Overlapping pair projectors on a tree of six sites

Each site has d states, and Pᵢⱼ projects two sites on the pair state (i,j) = Σₖ|kk⟩/√d. Enclose the lowest eigenvalue E₀ of
  (a) H = −2P₁₂ − 4P₂₃ − 4P₃₄ − P₄₅ − P₄₆, with d = 4
  (b) H = −2P₁₂ − 2P₂₃ − 2P₃₄ − P₄₅ − P₄₆, with d = 3
  (c) H = −P₁₂ − 3P₂₃ − P₃₄ − P₄₅ − P₄₆, with d = 5
  (d) H = −P₁₂ − 2P₂₃ − 2P₃₄ − 2P₄₅ − 2P₄₆, with d = 5

Bounds, including intermediate ones, are rounded outwards (lower ones down, upper ones up). Percentages come from the rounded numbers as printed.

(a) Giving each term its own lowest eigenvalue, E₀ ≥ −12. Two projectors that share a site obey PP′P = P/d², so their ranges overlap by 1/d. Divide each bond's coupling into weights w for its two ends. Around one site, Σ wP is then at most the top eigenvalue of the Gram matrix with diagonal w and other entries √(ww′)/d. That matrix is diagonal plus rank one, so a number λ, no less than any w, is at least that eigenvalue if Σ w/(dλ − (d − 1)w) ≤ 1. Split −H into the left sides of
  2P₁₂ + 2P₂₃ ≤ 2.5, as 2/4 + 2/4 = 1
  2P₂₃ + (5/2)P₃₄ ≤ 2.87, as 2/5.48 + 2.5/3.98 ≤ 0.9932
  (3/2)P₃₄ + P₄₅ + P₄₆ ≤ 1.83, as 1.5/2.82 + 1/4.32 + 1/4.32 ≤ 0.9949
So E₀ ≥ −36/5 = −7.2.

For an upper bound, take 3a + b with a = (1,2)(3,4)(5,6), b = (1,4)(2,3)(5,6). Two such products, drawn together, form loops, and overlap by d^(loops − pairs). Pᵢⱼ multiplies that by 1 if i and j are an odd number of steps apart on a loop, by 1/d if an even number, and by 1/d² if on different loops. So
  ⟨a|H|a⟩ = −(6 + 6/16) = −51/8
  ⟨a|b⟩ = 1/4, ⟨a|H|b⟩ = −(1/4)(10 + 2/16) = −81/32
  ⟨b|H|b⟩ = −(4 + 8/16) = −9/2
and ⟨H⟩ = [9·(−51/8) + 6·(−81/32) − 9/2]/[9 + 6·(1/4) + 1] = −1233/184 ≤ −6.7010.

Hence −7.2 ≤ E₀ ≤ −6.7010, a gap of 8.4% of the trial energy's depth below the spectrum's mean (at −3/4). Numerically (uncertified) E₀ ≈ −6.7912, so the lower bound has 82% of the slack.

(b) Term by term, E₀ ≥ −8. Split −H into the left sides of
  2P₁₂ + (3/2)P₂₃ ≤ 2.38, as 2/3.14 + 1.5/4.14 ≤ 0.9993
  (1/2)P₂₃ + (1/2)P₃₄ ≤ 2/3, as 0.5/1 + 0.5/1 = 1
  (3/2)P₃₄ + P₄₅ + P₄₆ ≤ 2, as 1.5/3 + 1/4 + 1/4 = 1
So E₀ ≥ −757/150 ≥ −5.0467.

For an upper bound, take 3a + b + c with a = (1,2)(3,4)(5,6), b = (1,4)(2,3)(5,6), c = (1,2)(3,5)(4,6). So
  ⟨a|H|a⟩ = −(4 + 4/9) = −40/9
  ⟨a|b⟩ = 1/3, ⟨a|H|b⟩ = −(1/3)(6 + 2/9) = −56/27
  ⟨a|c⟩ = 1/3, ⟨a|H|c⟩ = −(1/3)(5 + 1/3 + 2/9) = −50/27
  ⟨b|H|b⟩ = −(2 + 6/9) = −8/3
  ⟨b|c⟩ = 1/9, ⟨b|H|c⟩ = −(1/9)(7 + 1/3) = −22/27
  ⟨c|H|c⟩ = −(3 + 5/9) = −32/9
and ⟨H⟩ = [9·(−40/9) + 6·(−56/27) + 6·(−50/27) − 8/3 + 2·(−22/27) − 32/9]/[9 + 6·(1/3) + 6·(1/3) + 1 + 2·(1/9) + 1] = −1928/411 ≤ −4.6909.

Hence −5.0467 ≤ E₀ ≤ −4.6909, a gap of 9.4% of the trial energy's depth below the spectrum's mean (at −8/9). Numerically E₀ ≈ −4.8333, so the lower bound has 60% of the slack.

(c) Term by term, E₀ ≥ −7. Split −H into the left sides of
  P₁₂ + 2P₂₃ ≤ 2.08, as 1/6.4 + 2/2.4 ≤ 0.9896
  P₂₃ + (1/2)P₃₄ ≤ 1.04, as 1/1.2 + 0.5/3.2 ≤ 0.9896
  (1/2)P₃₄ + P₄₅ + P₄₆ ≤ 1.26, as 0.5/4.3 + 1/2.3 + 1/2.3 ≤ 0.9859
So E₀ ≥ −4.38.

For an upper bound, take a + b with a = (1,5)(2,3)(4,6), b = (1,6)(2,3)(4,5). So
  ⟨a|H|a⟩ = −(4 + 3/25) = −103/25
  ⟨a|b⟩ = 1/5, ⟨a|H|b⟩ = −(1/5)(5 + 2/25) = −127/125
  ⟨b|H|b⟩ = −(4 + 3/25) = −103/25
and ⟨H⟩ = [−103/25 + 2·(−127/125) − 103/25]/[1 + 2·(1/5) + 1] = −4.28.

Hence −4.38 ≤ E₀ ≤ −4.28, a gap of 2.5% of the trial energy's depth below the spectrum's mean (at −7/25).

(d) Term by term, E₀ ≥ −9. Split −H into the left sides of
  P₁₂ + (3/2)P₂₃ ≤ 1.6, as 1/4 + 1.5/2 = 1
  (1/2)P₂₃ + (1/2)P₃₄ ≤ 0.6, as 0.5/1 + 0.5/1 = 1
  (3/2)P₃₄ + 2P₄₅ + 2P₄₆ ≤ 2.62, as 1.5/7.1 + 2/5.1 + 2/5.1 ≤ 0.9956
So E₀ ≥ −4.82.

For an upper bound, take a + b with a = (1,5)(2,3)(4,6), b = (1,6)(2,3)(4,5). So
  ⟨a|H|a⟩ = −(4 + 5/25) = −21/5
  ⟨a|b⟩ = 1/5, ⟨a|H|b⟩ = −(1/5)(6 + 3/25) = −153/125
  ⟨b|H|b⟩ = −(4 + 5/25) = −21/5
and ⟨H⟩ = [−21/5 + 2·(−153/125) − 21/5]/[1 + 2·(1/5) + 1] = −4.52.

Hence −4.82 ≤ E₀ ≤ −4.52, a gap of 7.2% of the trial energy's depth below the spectrum's mean (at −9/25).